Random springs in a harmonic diamond lattice: the zero-point energy

Atoms of mass 1 on the infinite diamond lattice have one displacement x each. A site has 4 neighbours. A bond costs ½K(x_i − x_j)², with K = 1. Independently, with probability 1/2, each bond has its stiffness multiplied by 1/9.
Bound the quantum ground-state energy per atom, e, with ħ = 1.

Bounds and ranges, including those in percent, are rounded outwards (lower ends down, upper ends up). Gaps and other percentages come from the printed bounds.

Let ξ = 1 or 1/9 be the factor on a bond's stiffness, so that ξ_k = ⟨ξᵏ⟩ = 5/9, 41/81, 365/729, 3281/6561, 29525/59049. With D the force-constant matrix in mass-weighted coordinates, e = ½ tr √D per atom. This is 0.96175 to 0.96181 if every ξ = 1, and 0.32058 to 0.32061 if every ξ = 1/9. It is jointly concave in the ξ's and, as a trace norm, jointly convex in their square roots. By Jensen's inequality, the uniform crystal with ξ = 5/9 gives e ≤ 0.7169, and that with ξ = 4/9 = ⟨√ξ⟩² gives e ≥ 0.6411. The latter is also the energy of two pure domains, up to rounding.

At most μ₀ = 1 mode per atom can have ω > 0. The moments μ_k = tr Dᵏ per atom are sums over closed walks on the springs. Staying on one has the weight K(1/m_i + 1/m_j), and stepping to another at the same atom ±K/m. Using one bond j times brings a factor ξ_j:
μ₁ = 4ξ₁ = 20/9
μ₂ = 8ξ₂ + 12ξ₁² = 628/81
μ₃ = 16ξ₃ + 72ξ₁ξ₂ + 24ξ₁³ = 23600/729
μ₄ = 32ξ₄ + 192ξ₁ξ₃ + 108ξ₂² + 312ξ₁²ξ₂ + 24ξ₁⁴ = 971740/6561
μ₅ = 64ξ₅ + 480ξ₁ξ₄ + 600ξ₂ξ₃ + 1080ξ₁²ξ₃ + 1200ξ₁ξ₂² + 720ξ₁³ξ₂ ≈ 717.6074

Now 2e sums ω over the modes, and μ_k sums ω²ᵏ. By Hölder's inequality, e ≤ ½√(μ₀μ₁) ≤ 0.7454 and e ≥ ½√(μ₁³/μ₂) ≥ 0.5948. Polynomials that are nonnegative for ω ≥ 0 and have no odd power beyond ω, summed over the modes, do better:
(ω − 1)²(ω − 2)²(ω² + 6ω + 11) = ω⁶ − 12ω⁴ + 75ω² − 108ω + 44 ≥ 0, so 216e ≤ 44μ₀ + 75μ₁ − 12μ₂ + μ₃, or e ≤ 0.6945.
ω(ω − 1.5)²(ω − 2)²(244ω³ + 1708ω² + 4309ω + 4116) = 244ω⁸ − 3194ω⁶ + 16155.25ω⁴ − 47655ω² + 37044ω ≥ 0, so 74088e ≥ 47655μ₁ − 16155.25μ₂ + 3194μ₃ − 244μ₄, or e ≥ 0.6466.

Such polynomials with n double roots need the moments up to μ_2n, and the best roots are Gauss nodes. The moments are exact, from an expansion in the fluctuations of ξ with the listed number of terms.
n | μ_2n/μ_(2n−1) | terms | e ≥ | e ≤ | gap/upper bound | seconds from n − 1 to n
2 | 4.58 | 115 | 0.652 | 0.694 | 6.1% | 0.002
3 | 5.05 | 923 | 0.6704 | 0.6865 | 2.3% | 0.005
4 | 5.33 | 7090 | 0.6773 | 0.6846 | 1.1% | 0.02
5 | 5.52 | 53686 | 0.6802 | 0.6840 | 0.56% | 0.2
6 | 5.66 | 402304 | 0.68165 | 0.68365 | 0.29% | 2
7 | 5.77 | 2990084 | 0.68231 | 0.68352 | 0.18% | 15
In all, 0.68231 ≤ e ≤ 0.68352.

The random mixture lies 6.4% to 6.7% above two pure domains. At other probabilities, with n = 6:
probability | μ₁ | μ₂ | e ≥ | e ≤ | excess over domains
0.1 | 164/45 | 17.171 | 0.91132 | 0.91208 | 1.51% to 1.61%
0.25 | 28/9 | 1076/81 | 0.83125 | 0.83232 | 3.7% to 3.9%
0.75 | 4/3 | 92/27 | 0.51002 | 0.51297 | 6.0% to 6.7%
0.9 | 0.8 | 308/225 | 0.39737 | 0.40017 | 3.2% to 4.1%